Quantum free energy of two quartic wells joined by a spring at T = 1/2

With ħ and Boltzmann's constant 1, H = (p_x² + p_y²)/2 + V on the whole plane, and V = (x − y)² + (1/4)x⁴ + 2y⁴. Bound F = −T ln Z, where Z = tr e^(−H/T).

Bounds are rounded outwards (lower ones down, upper ones up), and the gaps between them come from the printed numbers, unless stated otherwise.

Expanded, V = (1/4)x⁴ + 2y⁴ + x² − 2xy + y².

Take a Gaussian state centred at 0 with covariances [1/3, 1/15; 1/15, 1/5] in position and [12/13, −3/13; −3/13, 18/13] in momentum. By Wick, ⟨x⁴⟩ = 1/3, ⟨y⁴⟩ = 3/25, ⟨x²⟩ = 1/3, ⟨xy⟩ = 1/15 and ⟨y²⟩ = 1/5, so ⟨H⟩ = 15/13 + 1/12 + 6/25 + 1/3 − 2/15 + 1/5 = 7321/3900. The covariances' product has eigenvalues (n + ½)² = (18 − √2)/65, (18 + √2)/65, and those Bose occupations give the entropy S = Σ[(n + 1)ln(n + 1) − n ln n] ≈ 0.2225. Any state has ⟨H⟩ − TS ≥ F (Gibbs–Bogoliubov), so F ≤ 1.7660.

Oscillator states |n,m⟩ of frequencies 5/3 and 8/3 have ⟨H⟩ ≈ 0.13500n² + 0.42188m² + 1.5683n + 2.1302m + 1.8493, whose lowest values are 1.849, 3.553, 4.401, 5.526, 6.105, 7.769. By Peierls's inequality their Boltzmann factors sum to at most Z, so all those with n, m ≤ 17 together give F ≤ 1.8297.

From below, V = (5/4)x² − 2xy + (7/3)y² − 41/144 + P with P = (1/4)(x² − 1/2)² + 2(y² − 1/3)² ≥ 0. Dropping P lowers every level, and leaves a harmonic well with floor −41/144, Hessian [5/2, −2; −2, 14/3] and ω² = (43 − √745)/12, (43 + √745)/12. The floor plus Σ T ln(2 sinh(ω/2T)), about −0.28472 + 0.51851 + 1.20619, gives F ≥ 1.4399.

Golden–Thompson, tr e^(A+B) ≤ tr e^A e^B, puts F above its classical value: Z ≤ (T/2π) ∫e^(−V/T). The first factor is 0.07958, and interval arithmetic puts the integral at most 1.3937, so F ≥ 1.0995.

Jensen's inequality for paths about their centroid (Feynman–Hibbs) smears V with variance 1/(12T) = 1/6 into (1/4)x⁴ + 2y⁴ + (5/4)x² − 2xy + 3y² + 25/48. The same formula then bounds Z from below, with an integral of at least 0.2826, so F ≤ 1.8974.

Another split, picked for its gap in a larger basis, is V = (7/3)x² − 2xy + 5y² − 34/9 + P with P = (1/4)(x² − 8/3)² + 2(y² − 1)². Now keep P, and let Π project on the harmonic well's states of few quanta. The levels of ΠHΠ bound F from above. Replacing P by the smaller PΠ(ΠPΠ)⁻¹ΠP (Bazley–Fox) bounds it from below, and changes only finitely many harmonic levels, so the rest sum exactly. Gaps are relative to the estimated mean energy above V's minimum, Δ ≈ 1.87.
quanta | states | F ≥ | F ≤ | gap/Δ | time
1 | 3 | 1.621 | 1.835 | 11% | <0.01 s
2 | 6 | 1.737 | 1.759 | 1.2% | <0.01 s
4 | 15 | 1.7452 | 1.7471 | 0.10% | <0.01 s
6 | 28 | 1.74570 | 1.74591 | 0.011% | <0.01 s
8 | 45 | 1.745742 | 1.745767 | 0.0013% | <0.01 s
12 | 91 | 1.7457484 | 1.7457490 | 3.2×10⁻⁵% | 0.03 s
With 15 states the first levels lie in [1.7774, 1.7780], [3.18, 3.21], [4.47, 4.51], [4.82, 4.87], [6.12, 6.17], [6.60, 6.78]. With the first split, 45 states would leave an unrounded gap of 0.032% of Δ.

These are the bounds on F over a range of temperatures, with each simple method's parameters chosen anew.
T | harmonic: F ≥ | classical: F ≥ | 91 states | Gaussian: F ≤ | Peierls: F ≤ | Hibbs: F ≤
1 | 1.027 | 1.030 | [1.452, 1.453] | 1.491 | 1.581 | 1.486
1/2 | 1.439 | 1.099 | [1.745, 1.746] | 1.766 | 1.830 | 1.898
1/4 | 1.503 | 0.844 | [1.776, 1.777] | 1.794 | 1.849 | 2.528
1/8 | 1.506 | 0.571 | [1.777, 1.778] | 1.795 | 1.849 | 5.119